Three spins coupled to two boson modes

X and Z are Pauli matrices, a string is a product of them, and a₁ and a₂ annihilate bosons. Enclose the lowest eigenvalue E₀ of
  (a) H = −2X₁ − 2X₂ − 3X₃ + a₁†a₁ + (a₁ + a₁†)(Z₁ + Z₂ + Z₃) + 4a₂†a₂ + (a₂ + a₂†)(Z₁ + Z₃)
  (b) H = −3X₁ − 4X₂ − 3X₃ + 2a₁†a₁ + (a₁ + a₁†)(2Z₁ + 2Z₂ + 2Z₃) + a₂†a₂ + (a₂ + a₂†)(2Z₁ + 2Z₃)
  (c) H = −3X₁ − 2X₂ − 4X₃ + a₁†a₁ + (a₁ + a₁†)(2Z₁ + Z₂ + 2Z₃) + a₂†a₂ + (a₂ + a₂†)(Z₁ + 2Z₃)
  (d) H = −3X₁ − 2X₂ − 3X₃ + a₁†a₁ + (a₁ + a₁†)(Z₁ + 2Z₂ + Z₃) + a₂†a₂ + (a₂ + a₂†)(Z₁ + 2Z₃)

Bounds are rounded outwards (lower ones down, upper ones up). Percentages come from the rounded numbers as printed.

(a) A mode of frequency ω that couples to a spin operator Q has ωa†a + (a + a†)Q = ω(a + Q/ω)†(a + Q/ω) − Q²/ω. The first term is nonnegative, and is dropped. Here Q²/ω is
  (Z₁ + Z₂ + Z₃)²/1 = 3 + 2Z₁Z₂ + 2Z₁Z₃ + 2Z₂Z₃, for a₁
  (Z₁ + Z₃)²/4 = 1/2 + (1/2)Z₁Z₃, for a₂
so H ≥ −7/2 + K, with K = −2X₁ − 2X₂ − 3X₃ − 2Z₁Z₂ − (5/2)Z₁Z₃ − 2Z₂Z₃. On any set of mutually anticommuting strings P, Σ⟨P⟩² ≤ 1, because the operator Σ⟨P⟩P has the mean Σ⟨P⟩² and squares to that same number. These inequalities can be added with weights. The weighted sets
  3 × {X₁, Z₁Z₂}
  4 × {X₃, Z₁Z₃}
  3 × {X₂, Z₂Z₃}
add up to 3⟨X₁⟩² + 3⟨X₂⟩² + 4⟨X₃⟩² + 3⟨Z₁Z₂⟩² + 4⟨Z₁Z₃⟩² + 3⟨Z₂Z₃⟩² ≤ 10. By Cauchy–Schwarz, with each squared coupling divided by its coefficient in that sum,
  ⟨K⟩² ≤ 10·(4/3 + 4/3 + 9/4 + 4/3 + (25/4)/4 + 4/3) = 2195/24,
so E₀ ≥ −13.0634.

For an upper bound, give the spins (⟨Z⟩, ⟨X⟩) = (0.96, 0.28), (0.96, 0.28), (0.96, 0.28), so that ⟨Q⟩ is 2.88 for a₁ and 1.92 for a₂. A coherent state with a = −⟨Q⟩/ω adds −⟨Q⟩²/ω, and ⟨H⟩ = −2·0.28 − 2·0.28 − 3·0.28 − 8.2944 − 0.25·3.6864 = −11.176.

Hence −13.0634 ≤ E₀ ≤ −11.176, a gap of 17% of the trial energy's depth below the mean over all spin states with no bosons (at 0).

(b) Here Q²/ω is
  (2Z₁ + 2Z₂ + 2Z₃)²/2 = 6 + 4Z₁Z₂ + 4Z₁Z₃ + 4Z₂Z₃, for a₁
  (2Z₁ + 2Z₃)²/1 = 8 + 8Z₁Z₃, for a₂
so H ≥ −14 + K, with K = −3X₁ − 4X₂ − 3X₃ − 4Z₁Z₂ − 12Z₁Z₃ − 4Z₂Z₃. The weighted sets
  2 × {X₂, Z₁Z₂}
  3 × {X₁, Z₁Z₃}
  3 × {X₃, Z₁Z₃}
  2 × {X₂, Z₂Z₃}
add up to 3⟨X₁⟩² + 4⟨X₂⟩² + 3⟨X₃⟩² + 2⟨Z₁Z₂⟩² + 6⟨Z₁Z₃⟩² + 2⟨Z₂Z₃⟩² ≤ 10. By Cauchy–Schwarz,
  ⟨K⟩² ≤ 10·(9/3 + 16/4 + 9/3 + 16/2 + 144/6 + 16/2) = 500,
so E₀ ≥ −14 − 10√5 ≥ −36.3607.

For an upper bound, give the spins (⟨Z⟩, ⟨X⟩) = (1, 0), (0.96, 0.28), (1, 0), so that ⟨Q⟩ is 5.92 for a₁ and 4 for a₂. Then ⟨H⟩ = −4·0.28 − 0.5·35.0464 − 16 = −34.6432.

Hence −36.3607 ≤ E₀ ≤ −34.6432, a gap of 5.0% of the trial energy's depth below the mean over all spin states with no bosons (at 0).

(c) Here Q²/ω is
  (2Z₁ + Z₂ + 2Z₃)²/1 = 9 + 4Z₁Z₂ + 8Z₁Z₃ + 4Z₂Z₃, for a₁
  (Z₁ + 2Z₃)²/1 = 5 + 4Z₁Z₃, for a₂
so H ≥ −14 + K, with K = −3X₁ − 2X₂ − 4X₃ − 4Z₁Z₂ − 12Z₁Z₃ − 4Z₂Z₃. The weighted sets
  3 × {X₁, Z₁Z₂}
  2 × {X₁, Z₁Z₃}
  7 × {X₃, Z₁Z₃}
  3 × {X₂, Z₂Z₃}
add up to 5⟨X₁⟩² + 3⟨X₂⟩² + 7⟨X₃⟩² + 3⟨Z₁Z₂⟩² + 9⟨Z₁Z₃⟩² + 3⟨Z₂Z₃⟩² ≤ 15. By Cauchy–Schwarz,
  ⟨K⟩² ≤ 15·(9/5 + 4/3 + 16/7 + 16/3 + 144/9 + 16/3) = 3369/7,
so E₀ ≥ −35.9383.

For an upper bound, give the spins (⟨Z⟩, ⟨X⟩) = (−1, 0), (−0.96, 0.28), (−1, 0), so that ⟨Q⟩ is −4.96 for a₁ and −3 for a₂. Then ⟨H⟩ = −2·0.28 − 24.6016 − 9 = −34.1616.

Hence −35.9383 ≤ E₀ ≤ −34.1616, a gap of 5.2% of the trial energy's depth below the mean over all spin states with no bosons (at 0).

(d) Here Q²/ω is
  (Z₁ + 2Z₂ + Z₃)²/1 = 6 + 4Z₁Z₂ + 2Z₁Z₃ + 4Z₂Z₃, for a₁
  (Z₁ + 2Z₃)²/1 = 5 + 4Z₁Z₃, for a₂
so H ≥ −11 + K, with K = −3X₁ − 2X₂ − 3X₃ − 4Z₁Z₂ − 6Z₁Z₃ − 4Z₂Z₃. The weighted sets
  6 × {X₁, Z₁Z₂}
  2 × {X₁, Z₁Z₃}
  7 × {X₃, Z₁Z₃}
  5 × {X₂, Z₂Z₃}
  1 × {X₃, Z₂Z₃}
add up to 8⟨X₁⟩² + 5⟨X₂⟩² + 8⟨X₃⟩² + 6⟨Z₁Z₂⟩² + 9⟨Z₁Z₃⟩² + 6⟨Z₂Z₃⟩² ≤ 21. By Cauchy–Schwarz,
  ⟨K⟩² ≤ 21·(9/8 + 4/5 + 9/8 + 16/6 + 36/9 + 16/6) = 5201/20,
so E₀ ≥ −27.1261.

For an upper bound, give the spins (⟨Z⟩, ⟨X⟩) = (−0.96, 0.28), (−1, 0), (−0.96, 0.28), so that ⟨Q⟩ is −3.92 for a₁ and −2.88 for a₂. Then ⟨H⟩ = −3·0.28 − 3·0.28 − 15.3664 − 8.2944 = −25.3408.

Hence −27.1261 ≤ E₀ ≤ −25.3408, a gap of 7.0% of the trial energy's depth below the mean over all spin states with no bosons (at 0).